A correlation in the lattice gas on the kagome lattice with two types of bond

The infinite kagome lattice has sites A, B and C in each cell (x,y). With a bare letter meaning cell 0, the bonds of type 1 are the translates of A–B, A–B(−1,0), A–C, A–C(0,−1) and B–C; those of type 2 are the translates of B–C(1,−1). Each site holds n = 0 or 1 particles. The Boltzmann weight has a factor 4^(nᵢnⱼ) for each bond of type 1, (3/4)^(nᵢnⱼ) for each bond of type 2 and (1/6)^nᵢ for each site. Bound ⟨nᵢnⱼ⟩ on sites A and B, averaged over the lattice's symmetries, in any periodic Gibbs state.

Bounds are rounded outwards (lower ones down, upper ones up), and the gaps between them come from the printed numbers.

Averaging over lattice symmetries keeps a state Gibbs. In a Gibbs state any finite set of free sites has Boltzmann probabilities given its boundary (the Dobrushin–Lanford–Ruelle equations), but the boundary's distribution is unknown. So any quantity's average lies between its least and greatest conditional mean, and terms that average to zero by symmetry may be added to it first. The tables give these conditional means, with one boundary state for each distinct row of means, and in each ⟨X⟩ is the wanted average.

Let site 0 = B be free, with the boundary 1 = A, 2 = A(1,0), 3 = C, 4 = C(1,−1). Take X = n₀n₁.
boundary | odds 0:1 | X
0000 | 6:1 | 0
1000 | 3:2 | 2/5
1001 | 2:1 | 1/3
1010 | 3:8 | 8/11
1011 | 1:2 | 2/3
1110 | 3:32 | 32/35
1111 | 1:8 | 8/9
X is least at 0000, so ⟨X⟩ ≥ 0. X is greatest at 1110, so ⟨X⟩ ≤ 32/35.

Let sites 0 = A and 1 = B be free, with the boundary 2 = B(−1,0), 3 = C, 4 = C(0,−1), 5 = A(1,0), 6 = C(1,−1). Take X = n₀n₁, Y = n₀n₃, V = n₀ and W = n₅. By symmetry ⟨X⟩ = ⟨Y⟩ and ⟨V⟩ = ⟨W⟩.
boundary | odds 00:01:10:11 | X | Y | V | W | X + (7/4)(X − Y) + (3/10)(V − W) | X + (2/5)(X − Y) + (1/4)(V − W)
00000 | 18:3:3:2 | 1/13 | 0 | 5/26 | 0 | 0.269 | 0.156
00001 | 24:3:4:2 | 2/33 | 0 | 2/11 | 0 | 0.221 | 0.130
00010 | 18:12:3:8 | 8/41 | 0 | 11/41 | 1 | 0.317 | 0.090
00011 | 6:3:1:2 | 1/6 | 0 | 1/4 | 1 | 0.233 | 0.046
00100 | 18:3:12:8 | 8/41 | 0 | 20/41 | 0 | 0.683 | 0.395
00101 | 24:3:16:8 | 8/51 | 0 | 8/17 | 0 | 0.573 | 0.337
00110 | 9:6:6:16 | 16/37 | 0 | 22/37 | 1 | 1.068 | 0.504
00111 | 6:3:4:8 | 8/21 | 0 | 4/7 | 1 | 0.919 | 0.426
01000 | 9:6:6:16 | 16/37 | 22/37 | 22/37 | 0 | 0.327 | 0.516
01001 | 6:3:4:8 | 8/21 | 4/7 | 4/7 | 0 | 23/105 | 0.448
01010 | 9:24:6:64 | 64/103 | 70/103 | 70/103 | 1 | 0.423 | 0.518
01011 | 3:6:2:16 | 16/27 | 2/3 | 2/3 | 1 | 0.363 | 0.480
01100 | 9:6:24:64 | 64/103 | 88/103 | 88/103 | 0 | 0.470 | 0.742
01101 | 6:3:16:32 | 32/57 | 16/19 | 16/19 | 0 | 0.323 | 0.660
01110 | 9:24:24:256 | 256/313 | 280/313 | 280/313 | 1 | 0.652 | 0.761
01111 | 3:6:8:64 | 64/81 | 8/9 | 8/9 | 1 | 0.584 | 0.723
10100 | 18:3:48:32 | 32/101 | 0 | 80/101 | 0 | 1.109 | 0.642
10101 | 24:3:64:32 | 32/123 | 0 | 32/41 | 0 | 0.950 | 0.559
10110 | 9:6:24:64 | 64/103 | 0 | 88/103 | 1 | 1.665 | 0.833
10111 | 6:3:16:32 | 32/57 | 0 | 16/19 | 1 | 1.496 | 0.746
11100 | 9:6:96:256 | 256/367 | 352/367 | 352/367 | 0 | 0.528 | 0.833
11101 | 6:3:64:128 | 128/201 | 64/67 | 64/67 | 0 | 0.366 | 0.748
11110 | 9:24:96:1024 | 0.88812 | 0.97138 | 0.97138 | 1 | 0.734 | 0.8477
11111 | 3:6:32:256 | 256/297 | 32/33 | 32/33 | 1 | 0.664 | 0.811
X + (7/4)(X − Y) + (3/10)(V − W) is least at 01001, so ⟨X⟩ ≥ 23/105. X + (2/5)(X − Y) + (1/4)(V − W) is greatest at 11110, so ⟨X⟩ ≤ 0.8477.

Using every such identity gives a linear program for the boundary states' probabilities. Each row below adds one set of free sites, which replaces any that it contains. Gaps are relative to |⟨nᵢnⱼ⟩|, which is 0.726 at the last row's midpoint.
region added | unknowns | ⟨nᵢnⱼ⟩ ≥ | ⟨nᵢnⱼ⟩ ≤ | gap | time
each single site | 26 | 0.630 | 0.749 | 16% | 0.01 s
A, B | 32 | 0.693 | 0.739 | 6.3% | <0.01 s
B, C | 52 | 0.707 | 0.736 | 4.0% | 0.02 s
C(1,−1), B | 72 | 0.707 | 0.735 | 3.9% | 0.03 s
A, B, C | 56 | 0.711 | 0.735 | 3.3% | 0.01 s
A, B, A(1,0) | 120 | 0.716 | 0.733 | 2.3% | 0.02 s
A(1,−1), C(1,−1), A, B | 172 | 0.719 | 0.731 | 1.7% | 0.04 s
B(0,−1), A(1,−1), C(1,−1), A, B | 228 | 0.719 | 0.731 | 1.7% | 0.08 s
B(0,−1), C(0,−1), A(1,−1), C(1,−1), A, B | 140 | 0.719 | 0.731 | 1.7% | 0.05 s
A, B, C, A(1,0), C(1,0), A(0,1), B(0,1) | 72 | 0.7224 | 0.7298 | 1.0% | 0.03 s

In row 10, the range is [0.2972, 0.8139] from one region and its own symmetries alone, [0.6748, 0.7418] with identities between single sites and [0.7223, 0.7299] with those between pairs. With the weight 4^(nᵢnⱼ) changed to w^(nᵢnⱼ), row 10 gives [0.0515, 0.0518] at w = 5/3, [0.1603, 0.1659] at w = 5/2, [0.9458, 0.9462] at w = 6 and [0.9906, 0.9907] at w = 10.